Sturmian bounds for H₈⁷⁺ as a piece of the simple cubic lattice

Nuclei 1–8, each of charge 1, are fixed at (0,0,0), (0,1,0), (0,1,1), (1,0,0), (1,0,1), (1,1,1), (1,2,1) and (2,1,1), in units of 1.5. An electron in ℝ³, at distances r₁, …, r₈ from them, has H = −½Δ − 1/r₁ − … − 1/r₈ in atomic units. We enclose its ground energy E.

Bounds are rounded outwards (lower ones down, upper ones up), and the ratios Mv/v up for E's lower bound and down for its upper one. Gaps and percentages of −E come from the printed bounds.

The point group Cs makes the sites within {2,4}, {3,5} and {7,8} equivalent. The table gives the distances Rᵢⱼ, the potential of the other charges Zⱼ, and ⟨H⟩ (rounded up) in each nucleus's own 1s orbital. Distances, overlaps and matrices are shown rounded, but used unrounded.
site | to 1 | to 2 | to 3 | to 4 | to 5 | to 6 | to 7 | to 8 | Σ Zⱼ/Rᵢⱼ | 1s energy
1 | 0 | 1.5 | 2.12 | 1.5 | 2.12 | 2.60 | 3.67 | 3.67 | 3.21 | −3.48
2 | 1.5 | 0 | 1.5 | 2.12 | 2.60 | 2.12 | 2.60 | 3.35 | 3.34 | −3.61
3 | 2.12 | 1.5 | 0 | 2.60 | 2.12 | 1.5 | 2.12 | 3 | 3.47 | −3.72
6 | 2.60 | 2.12 | 1.5 | 2.12 | 1.5 | 0 | 1.5 | 1.5 | 3.99 | −4.11
7 | 3.67 | 2.60 | 2.12 | 3.35 | 3 | 1.5 | 0 | 2.12 | 2.90 | −3.25
Site 6 gives E ≤ −4.11, and merging all 8 units of charge gives E ≥ −32.

In the inner product of −½Δ + k²/2, k/rᵢ = Σₙ Pᵢₙ/n, where Pᵢₙ projects on the n² Sturmians of shell n about site i (hydrogen orbitals, all with exponent k). So H ≥ −k²/2 exactly when K = Σ ZᵢPᵢₙ/n is at most k (Birman–Schwinger). Past shell N, replacing 1/n by 1/(N+1) raises K and gives a lower bound on E, while replacing it by 0 gives an upper bound. As Σₙ Pᵢₙ = 1, either leaves a finite matrix.

For N = 1, K ≤ 4 + ½Σ ZᵢPᵢ₁, and that sum's nonzero eigenvalues are those of Mᵢⱼ = S(Rᵢⱼ)Zⱼ, with the overlap S(R) = (1+kR)e^(−kR). For a positive v, the top one lies between the least and greatest (Mv)ᵢ/vᵢ (Collatz–Wielandt). At k = 4.6, S(1.5) = 0.0080, S(2.12) = 0.00062 and the rest are under 0.0005. With v = 1 the greatest ratio is 1.034. So K ≤ 4 + 1.034/2 ≤ 4.6, and E ≥ −10.58.
For the upper bound, K ≥ Σ ZᵢPᵢ₁. At k = 1.8, S(1.5) = 0.249, S(2.12) = 0.106, S(2.60) = 0.053, S(3) = 0.029, S(3.35) = 0.017 and S(3.67) = 0.010. Here are M, with its columns summed over equivalent sites, and a v:
M | 1 | 2,4 | 3,5 | 6 | 7,8 | v | Mv/v
1 | 1 | 0.497 | 0.212 | 0.053 | 0.020 | 4 | 1.856
2 | 0.249 | 1.106 | 0.302 | 0.106 | 0.070 | 4 | 1.942
3 | 0.106 | 0.302 | 1.106 | 0.249 | 0.135 | 5 | 1.810
6 | 0.053 | 0.212 | 0.497 | 1 | 0.497 | 6 | 1.839
7 | 0.010 | 0.070 | 0.135 | 0.249 | 1.106 | 3 | 1.934
So K reaches 1.810 ≥ 1.8, and E ≤ −1.62.

More shells, with k tuned, give these bounds in interval arithmetic. Only functions invariant under Cs are needed, as the ground state is positive.
N | functions | tail 8/(N+1) | lower | upper | gap/(−E) | time
1 | 5 | 4 | −10.2 | −1.6 | 189% | 20 ms
2 | 23 | 8/3 | −5.89 | −2.69 | 70% | 20 ms
3 | 62 | 2 | −4.84 | −3.60 | 27% | 20 ms
4 | 130 | 8/5 | −4.64 | −4.20 | 9.7% | 30 ms
6 | 385 | 8/7 | −4.580 | −4.531 | 1.1% | 0.1 s
8 | 852 | 8/9 | −4.571 | −4.552 | 0.42% | 0.7 s
10 | 1595 | 8/11 | −4.5673 | −4.5585 | 0.19% | 5.1 s
From N = 6 to 10 the gap falls like N^−3.4. The upper bound passes site 6's −4.11 by N = 4. An uncertified Ritz calculation in 380 Gaussians gives −4.5642.

A cut only misprices the weight beyond it. Here, uncertified, are the N = 10 trial state's weights ⟨Pᵢₙ⟩ in percent, the Gaussians' ⟨1/rᵢ⟩ = −∂E/∂Zᵢ, and the same derivative of the N = 2 lower bound.
site | n=1 | 2 | 3 | 4 | 5 | 6 | n>6 | ⟨1/rᵢ⟩ | at N=2
1 | 4.0 | 12.9 | 25.8 | 29.0 | 18.0 | 6.4 | 3.9 | 0.560 | 1.20
2 | 6.5 | 17.9 | 30.4 | 28.1 | 12.6 | 2.5 | 2.0 | 0.637 | 1.23
3 | 11.2 | 26.3 | 34.4 | 21.1 | 5.1 | 0.8 | 1.1 | 0.755 | 1.33
6 | 29.0 | 35.1 | 23.5 | 9.2 | 2.1 | 0.4 | 0.7 | 1.02 | 1.65
7 | 2.0 | 9.1 | 24.2 | 32.4 | 21.1 | 7.3 | 3.9 | 0.509 | 1.10
So ⟨−½Δ⟩ ≈ −4.564 + 0.560 + 2×0.637 + 2×0.755 + 1.02 + 2×0.509 ≈ 0.82. Cutting only some sites from 8 shells to 2 drops the lower bound from −4.571 to −4.929 for {7,8} (7.9% of −E), −4.804 for {2,4} (5.1%), −4.717 for {1} (3.2%), −4.694 for {3,5} (2.7%) and −4.600 for {6} (0.64%).

Changing the charge of {3,5}, at N = 8:
charge | E
0.25 | [−3.542, −3.525]
0.5 | [−3.864, −3.848]
0.75 | [−4.205, −4.189]
1 | [−4.571, −4.552]
1.25 | [−4.965, −4.941]
1.5 | [−5.396, −5.358]
E is concave in it, with slope −2⟨1/r₃⟩. So the chords from 1 to 0.75 and 1.25 prove 0.69 ≤ ⟨1/r₃⟩ ≤ 0.826.